Stacking of close-packed layers, with J₁, J₂, J₃, J₄, J₅, K and L

An infinite stack of close-packed layers has each layer in position A, B or C, unlike the one below. Let σᵢ = +1 if the step to layer i is A→B, B→C or C→A, and −1 otherwise. The energy is the sum over i of w = −J₁σᵢ₋₁σᵢ − J₂σᵢ₋₂σᵢ − J₃σᵢ₋₃σᵢ − J₄σᵢ₋₄σᵢ − J₅σᵢ₋₅σᵢ − Kσᵢ₋₃σᵢ₋₂σᵢ₋₁σᵢ − Lσᵢ₋₅σᵢ₋₄σᵢ₋₁σᵢ. Bound the least energy per layer, E₀, over all sequences, for (J₁, J₂, J₃, J₄, J₅, K, L) = (1, −1, −1, −3, −2, 6, −6), (−1, 1, −1, −2, −1, −1, −1) and (−1, −1, 1, 1, −2, −1, −2).

Call a layer h if its two neighbours have the same position, and c otherwise. Then σ changes sign exactly at the h layers, so the letters fix every term. A sequence is a walk v → v′ on 16 states, the last four symbols, and w(x) is the cost of appending x. For any function u, u(v′) − u(v) telescopes, so E₀ ≥ min [w + u(v′) − u(v)] over all steps. Any cycle's mean cost is an upper bound, and the best u reaches the minimum mean cycle.

For (1, −1, −1, −3, −2, 6, −6), no step is cheaper than appending h to cchh, so E₀ ≥ 1 + 1 − 1 − 3 − 2 − 6 − 6 = −16. Howard's policy iteration chooses one step p from each state, at first the cheapest. It keeps the best cycle, reroutes the states that miss it, and solves u(v) = w − (cycle mean) + u(v′) along p. The next round takes the steps of least w + u(v′). The table gives each round's p, after rerouting, and its u.

v | w(c) | w(h) | p₁ | u₁
cccc | 6 | −6 | h | 0
ccch | −8 | 8 | c | −4/5
cchc | 6 | −6 | h | 2/5
cchh | 16 | −16 | h | −26/5
chcc | −4 | 4 | c | −2/5
chch | 2 | −2 | h | −2/5
chhc | 16 | −16 | h | −12
chhh | 6 | −6 | h | 4
hccc | −10 | 10 | c | −16/5
hcch | −16 | 16 | c | −44/5
hchc | −2 | 2 | c | 22/5
hchh | 0 | 0 | c | −26/5
hhcc | −12 | 12 | c | −42/5
hhch | −14 | 14 | c | −14/5
hhhc | 0 | 0 | c | −8/5
hhhh | −2 | 2 | c | 16/5

Round 1: repeating (hchhchcccc) = 30R gives E₀ ≤ −34/5. Take u = u₁. Then no excess Δ = w + u(v′) − u(v) + 34/5 is negative:

v | u | Δ(c) | Δ(h)
cccc | 0 | 64/5 | 0
ccch | −4/5 | 0 | 52/5
cchc | 2/5 | 12 | 0
cchh | −26/5 | 16 | 0
chcc | −2/5 | 0 | 12/5
chch | −2/5 | 68/5 | 0
chhc | −12 | 132/5 | 0
chhh | 4 | 36/5 | 0
hccc | −16/5 | 0 | 96/5
hcch | −44/5 | 0 | 132/5
hchc | 22/5 | 0 | 4
hchh | −26/5 | 0 | 16
hhcc | −42/5 | 0 | 92/5
hhch | −14/5 | 0 | 92/5
hhhc | −8/5 | 0 | 28/5
hhhh | 16/5 | 0 | 44/5

Δ vanishes along hhch → hchc → chcc → hccc → cccc → ccch → cchc → chch → hchh → chhc → hhch, which repeats (cccchchhch), the polytype 30R with layers ABCABCBABACABCABACACBCABCACBCB, so E₀ = (J₂ + J₄ + 3J₅ + 3L − J₁ − J₃ − K)/5 = −34/5. No other cycle ties. A cheapest fault, …(cccchchhch) cchchhch (cccchchhch)…, pays 12/5 on chcc → hcch. Now vary J₃ alone. As E₀ is concave, certificates at the crossings and limits (not shown) prove the whole table.

a ground state | E₀ | range
(cch) = 6H | J₃ − 1 | J₃ ≤ −11/2
(cchchhch) = 8H | −13/2 | −11/2 ≤ J₃ ≤ −5/2
(cccchchhch) = 30R | (−35 − J₃)/5 | −5/2 ≤ J₃ ≤ 1
(chchh) = 10H | (−33 − 3J₃)/5 | 1 ≤ J₃ ≤ 37/3
(chh) = 9R | (−5 − 3J₃)/3 | J₃ ≥ 37/3

For (−1, 1, −1, −2, −1, −1, −1), no step is cheaper than appending h to cccc, so E₀ ≥ −1 + 1 − 1 − 2 − 1 − 1 − 1 = −6.

v | w(c) | w(h) | p₁ | u₁ | p₂ | u₂
cccc | 6 | −6 | h | −9/2 | h | 0
ccch | 0 | 0 | c | 0 | h | 30/7
cchc | −4 | 4 | c | −3/2 | c | 22/7
cchh | 6 | −6 | h | −5/2 | h | 18/7
chcc | 0 | 0 | c | 1 | c | 38/7
chch | 6 | −6 | h | −3 | h | 16/7
chhc | 2 | −2 | h | 1/2 | h | 6
chhh | 0 | 0 | c | 2 | c | 48/7
hccc | 2 | −2 | h | −1/2 | c | 26/7
hcch | 0 | 0 | c | 0 | h | 30/7
hchc | −4 | 4 | c | −3/2 | c | 22/7
hchh | 2 | −2 | h | 3/2 | h | 46/7
hhcc | 0 | 0 | c | 1 | c | 38/7
hhch | 2 | −2 | h | 1 | h | 44/7
hhhc | −2 | 2 | c | 1/2 | c | 36/7
hhhh | 0 | 0 | c | 2 | c | 48/7

Gaps are relative to the full range of the energy per layer, from the minimum to the maximum mean cycle, 54/7.
Round 1: repeating (ccch) = 8H gives E₀ ≤ −3/2. A worst step, ccch → cchh, gives E₀ ≥ −5/2, a gap of 13%.
Round 2: repeating (hhhcccc) = 14H gives E₀ ≤ −12/7. Take u = u₂. Then no excess Δ = w + u(v′) − u(v) + 12/7 is negative:

v | u | Δ(c) | Δ(h)
cccc | 0 | 54/7 | 0
ccch | 30/7 | 4/7 | 0
cchc | 22/7 | 0 | 34/7
cchh | 18/7 | 78/7 | 0
chcc | 38/7 | 0 | 4/7
chch | 16/7 | 60/7 | 0
chhc | 6 | 22/7 | 0
chhh | 48/7 | 0 | 12/7
hccc | 26/7 | 0 | 2/7
hcch | 30/7 | 4/7 | 0
hchc | 22/7 | 0 | 34/7
hchh | 46/7 | 22/7 | 0
hhcc | 38/7 | 0 | 4/7
hhch | 44/7 | 4/7 | 0
hhhc | 36/7 | 0 | 34/7
hhhh | 48/7 | 0 | 12/7

Δ vanishes along chhh → hhhc → hhcc → hccc → cccc → ccch → cchh → chhh, which repeats (cccchhh), the polytype 14H with layers ABCABCBCBACBAB, so E₀ = (J₄ + 3J₅ + K + 5L − J₁ − 3J₂ − J₃)/7 = −12/7. No other cycle ties. A cheapest fault, …(cccchhh) ccchhh (cccchhh)…, pays 2/7 on hccc → ccch. Now vary J₅ alone.

a ground state | E₀ | range
(cccch) = 10H | (5J₅ − 3)/5 | J₅ ≤ −6/5
(cccchhh) = 14H | (3J₅ − 9)/7 | −6/5 ≤ J₅ ≤ −8/9
(ccchhh) = 12H | −5/3 | −8/9 ≤ J₅ ≤ −4/9
(ccchhhh) = 7H | (−13 − 3J₅)/7 | −4/9 ≤ J₅ ≤ 4/5
(chhhh) = 15R | (−7 − 5J₅)/5 | J₅ ≥ 4/5

For (−1, −1, 1, 1, −2, −1, −2), no step is cheaper than appending c to hchh, so E₀ ≥ 1 − 1 − 1 − 1 − 2 − 1 − 2 = −7.

v | w(c) | w(h) | p₁ | u₁ | p₂ | u₂
cccc | 5 | −5 | h | 48/5 | h | 44/5
ccch | 3 | −3 | h | 10 | c | 46/5
cchc | 3 | −3 | h | 8/5 | h | 8/5
cchh | 1 | −1 | c | 42/5 | c | 42/5
chcc | 3 | −3 | h | 58/5 | h | 54/5
chch | 5 | −5 | h | 0 | h | 0
chhc | 5 | −5 | h | 14/5 | h | 14/5
chhh | −1 | 1 | c | 84/5 | c | 72/5
hccc | −3 | 3 | c | 56/5 | c | 52/5
hcch | 3 | −3 | h | 10 | c | 46/5
hchc | 3 | −3 | h | 8/5 | h | 8/5
hchh | −7 | 7 | c | 2/5 | c | 2/5
hhcc | 3 | −3 | h | 58/5 | h | 54/5
hhch | −3 | 3 | c | 16/5 | c | 16/5
hhhc | −3 | 3 | c | 66/5 | h | 54/5
hhhh | −1 | 1 | c | 84/5 | c | 72/5

Gaps are relative to the full range, 48/5.
Round 1: repeating (hchch) = 10H gives E₀ ≤ −23/5. The worst step, hhhc → hhch, gives E₀ ≥ 3 + 16/5 − 66/5 = −7, a gap of 25%.
Round 2: repeating (hchch) = 10H gives E₀ ≤ −23/5. Take u = u₂. Then no excess Δ = w + u(v′) − u(v) + 23/5 is negative:

v | u | Δ(c) | Δ(h)
cccc | 44/5 | 48/5 | 0
ccch | 46/5 | 0 | 4/5
cchc | 8/5 | 84/5 | 0
cchh | 42/5 | 0 | 48/5
chcc | 54/5 | 36/5 | 0
chch | 0 | 56/5 | 0
chhc | 14/5 | 88/5 | 0
chhh | 72/5 | 0 | 28/5
hccc | 52/5 | 0 | 32/5
hcch | 46/5 | 0 | 4/5
hchc | 8/5 | 84/5 | 0
hchh | 2/5 | 0 | 128/5
hhcc | 54/5 | 36/5 | 0
hhch | 16/5 | 0 | 24/5
hhhc | 54/5 | 8/5 | 0
hhhh | 72/5 | 0 | 28/5

Δ vanishes along hchh → chhc → hhch → hchc → chch → hchh, which repeats (chchh), the polytype 10H with layers ABCBABACAB, so E₀ = (J₁ + 3J₂ − 3J₃ − J₄ + 5J₅ − K + 3L)/5 = −23/5. No other cycle ties. A cheapest fault, …(chchh) chh (chchh)…, pays 24/5 on hhch → hchh. Now vary J₄ alone.

a ground state | E₀ | range
(ccch) = 8H | 2 + J₄ | J₄ ≤ −8
(chh) = 9R | (J₄ − 10)/3 | −8 ≤ J₄ ≤ −2
(chchh) = 10H | (−22 − J₄)/5 | −2 ≤ J₄ ≤ 27/4
(cchh) = 12R | 1 − J₄ | J₄ ≥ 27/4